Two qubits with XY exchange, and two modes with longitudinal and rotating-wave coupling

With Pauli matrices X, Y, Z and untruncated oscillators a and b, in units of a's quantum,
H = 0.5Z₁ + Z₂ + X₁X₂ + Y₁Y₂ + a†a + 1.5b†b + 0.5Z₁(a + a†) + [(0.6(X₁ − X₂) − 0.6i(Y₁ − Y₂))b† + h.c.].
Bound the ground energy E from below, by sums of squares and by constraints on the ground state's moments.

Bounds are rounded outwards (lower ones down, upper ones up). Gaps and percentages come from the printed numbers, unless stated otherwise.

H is real and commutes with Z₁Z₂(−1)^(b†b). A Ritz state with up to 6 quanta gives E ≤ −3.05632839, which is S ≈ 0.995 below the uncoupled level at −2.0616. Dropping the squares A†A with A = 0.5Z₁ + a and 1.5A†A with A = 0.4(X₁ − X₂) − 0.4i(Y₁ − Y₂) + b leaves −1.21 + 0.02Z₁ + 0.52Z₂ + 1.48(X₁X₂ + Y₁Y₂), so E ≥ −4.2120, a gap of 1.2 S.

Any other squares A†A may be dropped too, if what remains acts on the qubits alone. Letting A combine a, a†, b, b† and qubit operators of the same symmetry gives −3.3521, closing 74% of that gap. Further terms in A, the best pair first, with the runners-up in brackets:
Z₁Z₂b and Z₁Z₂b†: −3.1205, 94% closed (in their place, the pair with Z₁b would reach about −3.1225 and that with Z₂b −3.1288).
X₁a and X₁a†: −3.0576, 99.9% closed (in their place, the pair with iY₁a would reach about −3.0576 and that with X₁Z₂a −3.0576).

Pruned and rounded, such a certificate is H = R + Σ Qᵢⱼvᵢ†vⱼ, with Q positive semidefinite and given by its lower triangle:
v = (X₁, iY₁, X₁Z₂, iY₁Z₂, Z₁X₂, iZ₁Y₂, b, b†, X₁a, Z₁Z₂b, Z₁Z₂b†),
Q = [0.514; −0.06, 0.765; 0.061, −0.061, 0.117; −0.061, 0.061, −0.115, 0.117; −0.098, 0.468, −0.062, 0.062, 0.571; 0.468, −0.098, 0.062, −0.062, −0.266, 0.571; 0.219, −0.219, −0.071, 0.071, −0.134, 0.134, 0.377; 0.164, 0.164, 0, 0, 0.134, 0.134, 0, 0.121; 0, −0.5, 0, 0, 0, 0, 0, 0, 1; −0.235, 0.235, −0.217, 0.217, 0.466, −0.466, 0.119, 0, 0, 0.881; −0.164, −0.164, 0, 0, −0.134, −0.134, 0, −0.119, 0, 0, 0.121].
Expanding reproduces H's terms with oscillators, for example:
Z₁a: 0.5
X₁b: 0.219 + 0.164 + 0.217 = 0.6
iY₁b: 0.219 + 0.164 + 0.217 = 0.6
X₂b: −0.466 − 0.134 = −0.6
iY₂b: −0.466 − 0.134 = −0.6
a†a: 1
b†b: 0.377 + 0.121 + 0.881 + 0.121 = 1.5
X₁Z₂b: 0.235 − 0.164 − 0.071 = 0
iY₁Z₂b: 0.235 − 0.164 − 0.071 = 0
Z₁X₂b: −0.134 + 0.134 = 0
What remains is R = −2.897 + 0.15Z₁ + 0.224Z₂ + 0.188(X₁X₂ + Y₁Y₂) − 0.006Z₁Z₂, whose lowest eigenvalue gives E ≥ −3.277. This short version closes 81% of the first gap.

Allowing every A that is linear in the oscillators is the same as minimizing ⟨H⟩ over moments of degree 2 with all ⟨A†A⟩ ≥ 0, and gives −3.056350. An eigenstate also has ⟨[H, O]⟩ = 0, which that optimum violates. Of the most violated cases, these four gain most, with shares from unrounded bounds:
[H, Z₂a] = −0.5Z₁Z₂ − Z₂a − 2i(X₁Y₂a − Y₁X₂a) + 1.2(X₂ab − X₂b†a) + 1.2i(Y₂ab + Y₂b†a) has the mean −3.1e-4. Imposed alone, it closes under 1% of what is left.
[H, Z₁a] = −0.5 − Z₁a + 2i(X₁Y₂a − Y₁X₂a) − 1.2(X₁ab − X₁b†a) − 1.2i(Y₁ab + Y₁b†a) has the mean 2.9e-4. Imposed alone, it closes under 1% of what is left.
[H, iX₁Y₂a] = −0.5Y₁Y₂ + 2(Z₁a − Z₂a) + 2X₁X₂a − iX₁Y₂a − Y₁Y₂a − Y₁Y₂a² − Y₁Y₂a†a + 1.2(X₁Z₂ab + X₁Z₂b†a) + 1.2i(Z₁Y₂ab − Z₁Y₂b†a) has the mean 3.0e-4. Imposed alone, it closes under 1% of what is left.
[H, iY₁X₂a] = 0.5X₁X₂ − 2(Z₁a − Z₂a) + X₁X₂a − iY₁X₂a − 2Y₁Y₂a + X₁X₂a² + X₁X₂a†a − 1.2i(Y₁Z₂ab − Y₁Z₂b†a) − 1.2(Z₁X₂ab + Z₁X₂b†a) has the mean −3.0e-4. Imposed alone, it closes under 1% of what is left.
A ground state has ⟨O†[H, O]⟩ ≥ 0 as well, since O cannot lower its energy. The cases that limit the fourth moments are
O = a²: ⟨Z₁a†²a + 2a†²a²⟩ ≤ 0.
O = ab: ⟨0.6(X₁a†b†a − X₂a†b†a) − 0.6i(Y₁a†b†a − Y₂a†b†a) + 0.5Z₁a†b†b + 2.5a†b†ab⟩ ≤ 0.
O = b²: ⟨1.2(X₁b†²b − X₂b†²b) − 1.2i(Y₁b†²b − Y₂b†²b) + 3b†²b²⟩ ≤ 0.

In the table O runs over the products whose commutator fits the degree, and ⟨Oᵢ†[H, Oⱼ]⟩ is a positive matrix. A row keeps the bound from a subset of its constraints if that came out higher.
constraints | moments | lower bound | gap/S | time
degree 2: squares | 65 | −3.056350 | 2.2e-5 | 20 ms
and [H, O] | 65 | −3.056339 | 1.1e-5 | 20 ms
and O†[H, O] | 65 | −3.056339 | 1.1e-5 | 40 ms
degree 4: squares alone | 291 | −3.056350 | 2.2e-5 | 0.2 s
and O†[H, O] for O = a², ab, b² | 291 | −3.05632845 | 6.0e-8 | 0.2 s
and [H, O] | 291 | −3.05632842 | 3.0e-8 | 0.3 s
and O†[H, O] | 291 | −3.05632842* | 3.0e-8 | 0.8 s
*Proved, but the solver was too inaccurate to tell whether these constraints give more.
Squares of degree 4 alone gain nothing, as their quartic terms cannot cancel. The solver's residuals are bounded with the ground state's ‖aᵏψ‖ ≤ 0.5ᵏ and ‖bᵏψ‖ ≤ 1.6ᵏ, which follow from taking those powers for O. Maximizing ⟨H⟩ under the last row's constraints gives E ≤ −3.056311 with no trial state.

With ⟨H⟩ held below the Ritz bound, the sixth row encloses these moments of the equal mixture of ground states:
moment | first row's optimum (uncertified) | proved
⟨Z₁⟩ | −0.107 | [−0.1068, −0.1067]
⟨Z₂⟩ | −0.385 | [−0.3851, −0.3850]
⟨X₁X₂⟩ | −0.730 | [−0.7299, −0.7298]
⟨Y₁Y₂⟩ | −0.730 | [−0.7299, −0.7298]
⟨Z₁a⟩ | −0.102 | [−0.1021, −0.1020]
⟨X₁b⟩ | −0.325 | [−0.3247, −0.3246]
⟨iY₁b⟩ | −0.325 | [−0.3247, −0.3246]
⟨X₂b⟩ | 0.275 | [0.2748, 0.2749]
⟨iY₂b⟩ | 0.275 | [0.2748, 0.2749]